Barta's rule for hard-core bosons on a graph of six sites and ten bonds

The bonds ⟨ij⟩ are 1–2, 1–3, 2–3, 2–4, 2–5, 3–4, 3–5, 4–5, 4–6, 5–6. N bosons, at most one to a site, have H = Σ [V nᵢnⱼ + t(bᵢ†bⱼ + bⱼ†bᵢ)]. Does Barta's rule, that E₀ ≥ min Hψ/ψ for positive ψ, apply to the lowest level E₀ of the sector named? Enclose that level.
  (a) N = 4; t = 2 on 1–2, 1–3, 4–6, 5–6 and 1 elsewhere; V = 1 on 2–3, 4–5, 8 on 1–2, 1–3, 4–6, 5–6 and 4 elsewhere; even under the site swap (1 6)(2 4)(3 5) and even under the site swap (1 6)(2 5)(3 4)
  (b) N = 4; t = 1; V = 2 on 2–3, 4–5, 8 on 1–2, 1–3, 4–6, 5–6 and 4 elsewhere; even under the site swap (1 6)(2 4)(3 5) and even under the site swap (1 6)(2 5)(3 4)
  (c) N = 4; t = 1 on 2–4, 2–5, 3–4, 3–5 and 2 elsewhere; V = 2 on 2–4, 2–5, 3–4, 3–5 and 8 elsewhere; even under the site swap (1 6)(2 4)(3 5) and even under the site swap (1 6)(2 5)(3 4)

Bounds are rounded outwards (lower ones down, upper ones up). Percentages come from the rounded numbers as printed.

(a) The amplitudes (with their weights) are ψ₁ on 111100 (4), ψ₂ on 111001 (2), ψ₃ on 110110 (4), ψ₄ on 110101 (2), ψ₅ on 110011 (2), ψ₆ on 011110 (1). The weight w counts the configurations that share an amplitude, up to a sign. H is symmetric for the squared norm Σ wψ², and ⟨H⟩ = Σ wψ(Hψ)/Σ wψ². Now
  (Hψ)₁ = 26ψ₁ + 2ψ₂ + 2ψ₃
  (Hψ)₂ = 4ψ₁ + 17ψ₂ + 2ψ₄ + 2ψ₅
  (Hψ)₃ = 2ψ₁ + 18ψ₃ + 2ψ₄ + 2ψ₅ + 2ψ₆
  (Hψ)₄ = 2ψ₂ + 4ψ₃ + 20ψ₄ + 2ψ₅
  (Hψ)₅ = 2ψ₂ + 4ψ₃ + 2ψ₄ + 20ψ₅
  (Hψ)₆ = 8ψ₃ + 18ψ₆
The rule needs every off-diagonal element of H to be negative or zero. Around ψ₄ → ψ₂ → ψ₅ → ψ₄ the elements are 2, 2, 2. An odd number are positive, and changing the signs of amplitudes keeps the elements' product. So they cannot all be made negative, and the rule does not apply.

For an upper bound, ψ = (2, −5, −7, 4, 4, 10) has Hψ = (28, −61, −86, 50, 50, 124) and ⟨H⟩ = (224 + 610 + 2408 + 400 + 400 + 1240)/(16 + 50 + 196 + 32 + 32 + 100) = 2641/213 ≤ 12.3991. Yet (2, 1, 1, 1, 1, 1) goes to (56, 29, 28, 28, 28, 26), from which the rule would give the false E₀ ≥ 26.

Making every off-diagonal element negative can only lower E₀, as replacing ψ by |ψ| shows, and then the rule holds. That matrix maps (2, 6, 7, 6, 6, 9) to (26, 70, 80, 68, 68, 106), so E₀ ≥ 34/3 ≥ 11.3333. Completing squares keeps the signs:
  ⟨ψ|H − 12|ψ⟩ = (2/3)(4ψ₃ + 3ψ₆)² + (8/7)(7ψ₁ + ψ₂ + ψ₃)² + (ψ₂ + 2ψ₃ + 4ψ₄ + ψ₅)² + (3/5)(ψ₂ + 2ψ₃ + 5ψ₅)² + (38/105)(−3ψ₂ + 4ψ₃)² + 4ψ₂² ≥ 0,
so E₀ ≥ 12.

Hence 12 ≤ E₀ ≤ 12.3991, a gap of 8.7% of the trial energy's depth below the best unsymmetrized configuration (at 17). Numerically (uncertified) E₀ ≈ 12.3917, so the lower bound has 98% of the slack.

(b) Now
  (Hψ)₁ = 27ψ₁ + ψ₂ + 2ψ₃
  (Hψ)₂ = 2ψ₁ + 18ψ₂ + 2ψ₄ + 2ψ₅
  (Hψ)₃ = 2ψ₁ + 19ψ₃ + ψ₄ + ψ₅ + ψ₆
  (Hψ)₄ = 2ψ₂ + 2ψ₃ + 20ψ₄ + 2ψ₅
  (Hψ)₅ = 2ψ₂ + 2ψ₃ + 2ψ₄ + 20ψ₅
  (Hψ)₆ = 4ψ₃ + 20ψ₆
Around ψ₄ → ψ₂ → ψ₅ → ψ₄ the elements are 2, 2, 2, so again the rule does not apply.

For an upper bound, ψ = (−2, 10, 6, −5, −5, −5) has Hψ = (−32, 156, 95, −78, −78, −76) and ⟨H⟩ = (256 + 3120 + 2280 + 780 + 780 + 380)/(16 + 200 + 144 + 50 + 50 + 25) = 7596/485 ≤ 15.6619. Yet (3, 2, 2, 3, 3, 1) goes to (87, 54, 51, 74, 74, 28), from which the rule would give the false E₀ ≥ 74/3.

With its off-diagonal elements made negative, H maps (2, 11, 6, 9, 9, 5) to (31, 158, 87, 128, 128, 76), so E₀ ≥ 128/9 ≥ 14.2222. Better,
  ⟨ψ|H − 46/3|ψ⟩ = (2/21)(6ψ₃ + 7ψ₆)² + (4/105)(35ψ₁ + 3ψ₂ + 6ψ₃)² + (4/21)(3ψ₂ + 3ψ₃ + 7ψ₄ + 3ψ₅)² + (8/105)(3ψ₂ + 3ψ₃ + 10ψ₅)² + (1/1785)(68ψ₂ − 81ψ₃)² + (6767/1785)ψ₃² ≥ 0,
so E₀ ≥ 46/3.

Hence 15.3333 ≤ E₀ ≤ 15.6619, a gap of 14% of the trial energy's depth below the best unsymmetrized configuration (at 18). Numerically E₀ ≈ 15.6571, so the lower bound has 99% of the slack.

(c) Now
  (Hψ)₁ = 30ψ₁ + 2ψ₂ + 2ψ₃
  (Hψ)₂ = 4ψ₁ + 24ψ₂ + 2ψ₄ + 2ψ₅
  (Hψ)₃ = 2ψ₁ + 22ψ₃ + 2ψ₄ + 2ψ₅ + 2ψ₆
  (Hψ)₄ = 2ψ₂ + 4ψ₃ + 18ψ₄ + 4ψ₅
  (Hψ)₅ = 2ψ₂ + 4ψ₃ + 4ψ₄ + 18ψ₅
  (Hψ)₆ = 8ψ₃ + 24ψ₆
Around ψ₄ → ψ₂ → ψ₅ → ψ₄ the elements are 2, 2, 4, so again the rule does not apply.

For an upper bound, ψ = (0, 0, 0, 1, −1, 0) has Hψ = (0, 0, 0, 14, −14, 0) and ⟨H⟩ = (28 + 28)/(2 + 2) = 14. Yet (2, 2, 1, 1, 1, 1) goes to (66, 60, 32, 30, 30, 32), from which the rule would give the false E₀ ≥ 30.

With its off-diagonal elements made negative, H maps (1, 3, 4, 8, 8, 3) to (16, 36, 48, 90, 90, 40), so E₀ ≥ 45/4 = 11.25. Better,
  ⟨ψ|H − 14|ψ⟩ = (2/5)(4ψ₃ + 5ψ₆)² + (8ψ₁ + ψ₂ + ψ₃)² + 2(ψ₂ + 2ψ₃ + 2ψ₄ + 2ψ₅)² + (1/17)(17ψ₂ − 5ψ₃)² + (1286/85)ψ₃² ≥ 0,
so E₀ ≥ 14. The bounds meet, so E₀ = 14.